Testing nine moments of four fermion modes

The c are fermion operators, and n = c†c. Does any state have these means?
  (a) ⟨n₁⟩ = 0.8, ⟨n₃⟩ = 0.8, ⟨n₄⟩ = 0.5, ⟨n₁n₂⟩ = 0.1, ⟨n₁n₃⟩ = 0.56, ⟨n₂n₃⟩ = 0.34, ⟨n₃c†₂c₄⟩ = −0.2, ⟨n₄c†₁c₃⟩ = −0.3, ⟨c†₁c†₄c₃c₂⟩ = 0.44
  (b) ⟨n₁⟩ = 0.44, ⟨n₃⟩ = 0.32, ⟨n₄⟩ = 0.84, ⟨n₁n₂⟩ = 0, ⟨n₁n₃⟩ = 0.2, ⟨n₂n₃⟩ = 0.16, ⟨n₃c†₂c₄⟩ = −0.24, ⟨n₄c†₁c₃⟩ = 0.12, ⟨c†₁c†₄c₃c₂⟩ = −0.32
  (c) ⟨n₁⟩ = 0.15, ⟨n₃⟩ = 0.5, ⟨n₄⟩ = 0.25, ⟨n₁n₂⟩ = 0, ⟨n₁n₃⟩ = 0, ⟨n₂n₃⟩ = 0.45, ⟨n₃c†₂c₄⟩ = 0.35, ⟨n₄c†₁c₃⟩ = −0.15, ⟨c†₁c†₄c₃c₂⟩ = 0.45
  (d) ⟨n₁⟩ = 0.9, ⟨n₃⟩ = 0.15, ⟨n₄⟩ = 0.05, ⟨n₁n₂⟩ = 0.65, ⟨n₁n₃⟩ = 0.15, ⟨n₂n₃⟩ = 0.15, ⟨n₃c†₂c₄⟩ = −0.05, ⟨n₄c†₁c₃⟩ = −0.1, ⟨c†₁c†₄c₃c₂⟩ = 0.1

(a) For A = x₁·c†₁c₃c₂ + x₂·n₃c₄ + x₃·n₄c₂ with real x, every state has ⟨A†A + AA†⟩ = xᵀMx ≥ 0 (the T2 condition). Here Mᵢⱼ is the real part of ⟨Oᵢ†Oⱼ + OⱼOᵢ†⟩, for the operators O in A. The given means are real, so the adjoint of each operator has the same mean:
  M₁₁ = ⟨n₁⟩ − ⟨n₁n₂⟩ − ⟨n₁n₃⟩ + ⟨n₂n₃⟩; M₁₂ = ⟨c†₁c†₄c₃c₂⟩; M₁₃ = ⟨n₄c†₁c₃⟩
  M₂₂ = ⟨n₃⟩; M₂₃ = −⟨n₃c†₂c₄⟩
  M₃₃ = ⟨n₄⟩
With the given numbers, M = [[0.48, 0.44, −0.3], [0.44, 0.8, 0.2], [−0.3, 0.2, 0.5]]. No principal 2 × 2 minor is negative. Completing squares,
  50xᵀMx = (−3x₁ + 2x₂ + 5x₃)² + (4/9)(7x₁ + 9x₂)² − (61/9)x₁².

The squared forms are independent, so a negative coefficient makes xᵀMx negative for some x, and no state has these means. For example, A = −n₃c₄ + n₄c₂ + c†₁c₃c₂ demands ⟨n₁⟩ + ⟨n₃⟩ + ⟨n₄⟩ − ⟨n₁n₂⟩ − ⟨n₁n₃⟩ + ⟨n₂n₃⟩ + 2⟨n₃c†₂c₄⟩ + 2⟨n₄c†₁c₃⟩ − 2⟨c†₁c†₄c₃c₂⟩ ≥ 0, but 0.8 + 0.8 + 0.5 − 0.1 − 0.56 + 0.34 + 2·(−0.2) + 2·(−0.3) − 2·0.44 = −0.1.

(b) With the given numbers, M = [[0.4, −0.32, 0.12], [−0.32, 0.32, 0.24], [0.12, 0.24, 0.84]]. Completing squares,
  25xᵀMx = (1/2)(−4x₁ + 4x₂ + 3x₃)² + (1/2)(2x₁ + 9x₃)² − 24x₃².

No state has these means: A = 2n₃c₄ − n₄c₂ + 2c†₁c₃c₂ demands 4⟨n₁⟩ + 4⟨n₃⟩ + ⟨n₄⟩ − 4⟨n₁n₂⟩ − 4⟨n₁n₃⟩ + 4⟨n₂n₃⟩ + 4⟨n₃c†₂c₄⟩ − 4⟨n₄c†₁c₃⟩ + 8⟨c†₁c†₄c₃c₂⟩ ≥ 0, but 4·0.44 + 4·0.32 + 0.84 − 4·0.2 + 4·0.16 + 4·(−0.24) − 4·0.12 + 8·(−0.32) = −0.28.

(c) With the given numbers, M = [[0.6, 0.45, −0.15], [0.45, 0.5, −0.35], [−0.15, −0.35, 0.25]]. Completing squares,
  20xᵀMx = (3/4)(4x₁ + 3x₂ − x₃)² + (1/52)(13x₂ − 19x₃)² − (35/13)x₃².

No state has these means: A = −2n₃c₄ − n₄c₂ + c†₁c₃c₂ demands ⟨n₁⟩ + 4⟨n₃⟩ + ⟨n₄⟩ − ⟨n₁n₂⟩ − ⟨n₁n₃⟩ + ⟨n₂n₃⟩ − 4⟨n₃c†₂c₄⟩ − 2⟨n₄c†₁c₃⟩ − 4⟨c†₁c†₄c₃c₂⟩ ≥ 0, but 0.15 + 4·0.5 + 0.25 + 0.45 − 4·0.35 − 2·(−0.15) − 4·0.45 = −0.05.

(d) With the given numbers, M = [[0.25, 0.1, −0.1], [0.1, 0.15, 0.05], [−0.1, 0.05, 0.05]]. Completing squares,
  20xᵀMx = (−2x₁ + x₂ + x₃)² + (x₁ + 4x₂)² − 14x₂².

No state has these means: A = −n₃c₄ + n₄c₂ + c†₁c₃c₂ demands ⟨n₁⟩ + ⟨n₃⟩ + ⟨n₄⟩ − ⟨n₁n₂⟩ − ⟨n₁n₃⟩ + ⟨n₂n₃⟩ + 2⟨n₃c†₂c₄⟩ + 2⟨n₄c†₁c₃⟩ − 2⟨c†₁c†₄c₃c₂⟩ ≥ 0, but 0.9 + 0.15 + 0.05 − 0.65 − 0.15 + 0.15 + 2·(−0.05) + 2·(−0.1) − 2·0.1 = −0.05.